Classical Heisenberg spins on the centred rectangular lattice, with J₁, J₂, J₃ and J₄

The infinite centred rectangular lattice consists of the integer points (x, y) with x + y even, with metric R² = x² + 2y². Each site has a classical unit vector S in three dimensions, and H = Σ J Sᵢ·Sⱼ, counting each pair once, with couplings labelled by symmetry class.

class | R² | example | pairs per site
1 | 3 | (0,0) to (1,1) | 2
2 | 4 | (0,0) to (2,0) | 1
3 | 8 | (0,0) to (0,2) | 1
4 | 11 | (0,0) to (3,1) | 2

Bound the ground-state energy per site, E₀, for (J₁, J₂, J₃, J₄) = (−6, 1, 3, −1), (8, −3, 7, −6), (−6, 5, 1, 1) and (6, −5, 1, −3).

Decimal bounds are rounded outwards (lower ones down, upper ones up). The field that saturates the spins is rounded up, and gaps come from the printed bounds.

The Luttinger–Tisza method relaxes |S| = 1 on every site to ⟨|S|²⟩ = 1 on average. The energy is then a quadratic form in Fourier modes, so E₀ ≥ min λ(k), where λ is Λ = ½ Σ J e^(ik·r), summed over the separations r. Here k·r = ux + vy.
Λ = 2J₁ cos u cos v + J₂ cos 2u + J₃ cos 2v + 2J₄ cos 3u cos v

Symmetric points of the zone give:
k₁ = (0°, 0°): 2J₁ + J₂ + J₃ + 2J₄
k₂ = (90°, 90°): −J₂ − J₃
k₃ = (0°, 180°): J₂ + J₃ − 2J₁ − 2J₄

For (−6, 1, 3, −1), in terms of each class's mean C = ⟨Sᵢ·Sⱼ⟩, the energy per site is E = −12C₁ + C₂ + 3C₃ − 2C₄ ≥ −18. A squared sum of the spins a, b, c, … of a cluster is never negative, and averaging it over the cluster's symmetry images constrains these means. Brackets give the classes of its pairs. Elaborate squares can do better than simple ones, but are listed only where they match the best bound from λ.
On the triangle a (0,0), b (1,1), c (0,2) [ab, bc in class 1; ac in 3], ⟨|2b − a − c|²⟩ = 6 − 8C₁ + 2C₃, so L₁ = 3 − 4C₁ + C₃ ≥ 0.
On the 4-site cluster a (0,0), b (1,1), c (3,1), d (0,2) [ab, bd in 1; bc in 2; ad in 3; ac, cd in 4], ⟨|b + c − a − d|²⟩ = 4 − 4C₁ + 2C₂ + 2C₃ − 4C₄, so L₂ = 2 − 2C₁ + C₂ + C₃ − 2C₄ ≥ 0. So E + 10 = 2L₁ + L₂ + 2(1 − C₁) ≥ 0.
In floating point, λ = −10, −4, 18 at the symmetric points. The least found is −10, at k₁.
Collinear spins at azimuth k·r on the site at r, with k = (0°, 0°), all at polar angle 90° (as whenever none is given), have C = (1, 1, 1, 1) and E = −10. So E₀ = −10. Relative to the size of the upper bound, the gaps were 80% (bonds) and 0 (squares).

For (8, −3, 7, −6), E = 16C₁ − 3C₂ + 7C₃ − 12C₄ ≥ −38.
On the sites of L₂, ⟨|a + b − c + d|²⟩ = 4 + 4C₁ − 2C₂ + 2C₃ − 4C₄, so L₃ = 2 + 2C₁ − C₂ + C₃ − 2C₄ ≥ 0.
On the rhombus a (1,−1), b (0,0), c (2,0), d (1,1) [ab, ac, bd, cd in 1; bc in 2; ad in 3], ⟨|a + b + c + d|²⟩ = 4 + 8C₁ + 2C₂ + 2C₃, so L₄ = 2 + 4C₁ + C₂ + C₃ ≥ 0.
On (0,0), (3,1), (0,2) [ac in 3; ab, bc in 4], ⟨|a − 2b + c|²⟩ = 6 + 2C₃ − 8C₄, so L₅ = 3 + C₃ − 4C₄ ≥ 0. So E + 44/3 = (14/3)L₃ + (5/3)L₄ + (2/3)L₅ ≥ 0.
Here λ = 8, −4, 0 at the symmetric points. The least found is −14.1329, at k = (48.7°, 137.1°). A grid of N steps along each reciprocal period misses at most B(2π/N)²/8, where B sums bounds on Λ's second derivatives in those phases. With B = 96, the grids N = 8, 64, 8192 (refined only where needed, in interval arithmetic) have the least λ = −14, −14.1230, −14.13287, and so prove E₀ ≥ −21.5, −14.24, −14.1329.
Coplanar spins with k = (48.7°, 137.1°) have C = (−0.48348, −0.12880, 0.07324, 0.60802) and E ≤ −14.1328. So −14.1329 ≤ E₀ ≤ −14.1328. The gaps were 169% (bonds), 3.8% (squares) and 0.00071% (Luttinger–Tisza, all from the grid and rounding). The lower bound used only ⟨|S|²⟩ = 1, so it holds for every mode. The uniform mode has eigenvalue 8, so at magnetization M, E ≥ −14.1329 + 22.1329M², and a field h ≥ 44.27, which adds −hM, saturates the spins.

For (−6, 5, 1, 1), E = −12C₁ + 5C₂ + C₃ + 2C₄ ≥ −20.
On the sites of L₂, L₆ = ⟨|a − b + 2c + d|²⟩ = 7 − 4C₁ − 4C₂ + 2C₃ + 8C₄ ≥ 0.
On (0,0), (2,0), (1,1) [ac, bc in 1; ab in 2], L₇ = ⟨|a + b − c|²⟩ = 3 − 4C₁ + 2C₂ ≥ 0.
On the sites of L₄, ⟨|b + c − a − d|²⟩ = 4 − 8C₁ + 2C₂ + 2C₃, so L₈ = 2 − 4C₁ + C₂ + C₃ ≥ 0.
On the sites of L₅, ⟨|a + 2b + c|²⟩ = 6 + 2C₃ + 8C₄, so L₉ = 3 + C₃ + 4C₄ ≥ 0. So E + 59/6 = (1/12)L₆ + (29/12)L₇ + (1/2)L₈ + (1/3)L₉ ≥ 0.
Here λ = −4, −6, 16 at the symmetric points. A numerical search suggests the line k = (q, 0). Along it, with t = cos q, λ = 8t³ + 10t² − 18t − 4, which is least at t = 0.5444. The least found is −9.5447, at k = (57°, 0°). With B = 34, the grids N = 8, 64, 8192 have the least λ = −8.8995, −9.5418, −9.5447, and so prove E₀ ≥ −11.6, −9.583, −9.5448.
Coplanar spins with k = (57°, 0°) have C = (0.54464, −0.40674, 1, −0.98769) and E ≤ −9.5447. So −9.5448 ≤ E₀ ≤ −9.5447. The gaps were 110% (bonds), 3.0% (squares) and 0.0010% (Luttinger–Tisza, all from the grid and rounding).

For (6, −5, 1, −3), E = 12C₁ − 5C₂ + C₃ − 6C₄ ≥ −24.
On the sites of L₇, ⟨|a + b + 2c|²⟩ = 6 + 8C₁ + 2C₂, so L₁₀ = 3 + 4C₁ + C₂ ≥ 0.
On the sites of L₂, L₁₁ = ⟨|a + 2b − c + d|²⟩ = 7 + 8C₁ − 4C₂ + 2C₃ − 4C₄ ≥ 0. So E + 25/2 = (2/3)L₃ + (1/3)L₁₀ + (7/6)L₁₁ + 2(1 − C₃) ≥ 0.
Here λ = 2, 4, −10 at the symmetric points. A numerical search suggests the line k = (q, 180°). Along it, with t = cos q, λ = 24t³ − 10t² − 30t + 6, which is least at t = 0.7992. The least found is −12.1120, at k = (37°, 180°). With B = 54, the grids N = 8, 64, 8192 have the least λ = −11.7279, −12.1020, −12.1120, and so prove E₀ ≥ −15.9, −12.168, −12.1121.
Coplanar spins with k = (37°, 180°) have C = (−0.798636, 0.275637, 1, 0.358368) and E ≤ −12.1120. So −12.1121 ≤ E₀ ≤ −12.1120. The gaps were 98% (bonds), 3.2% (squares) and 0.00083% (Luttinger–Tisza, all from the grid and rounding).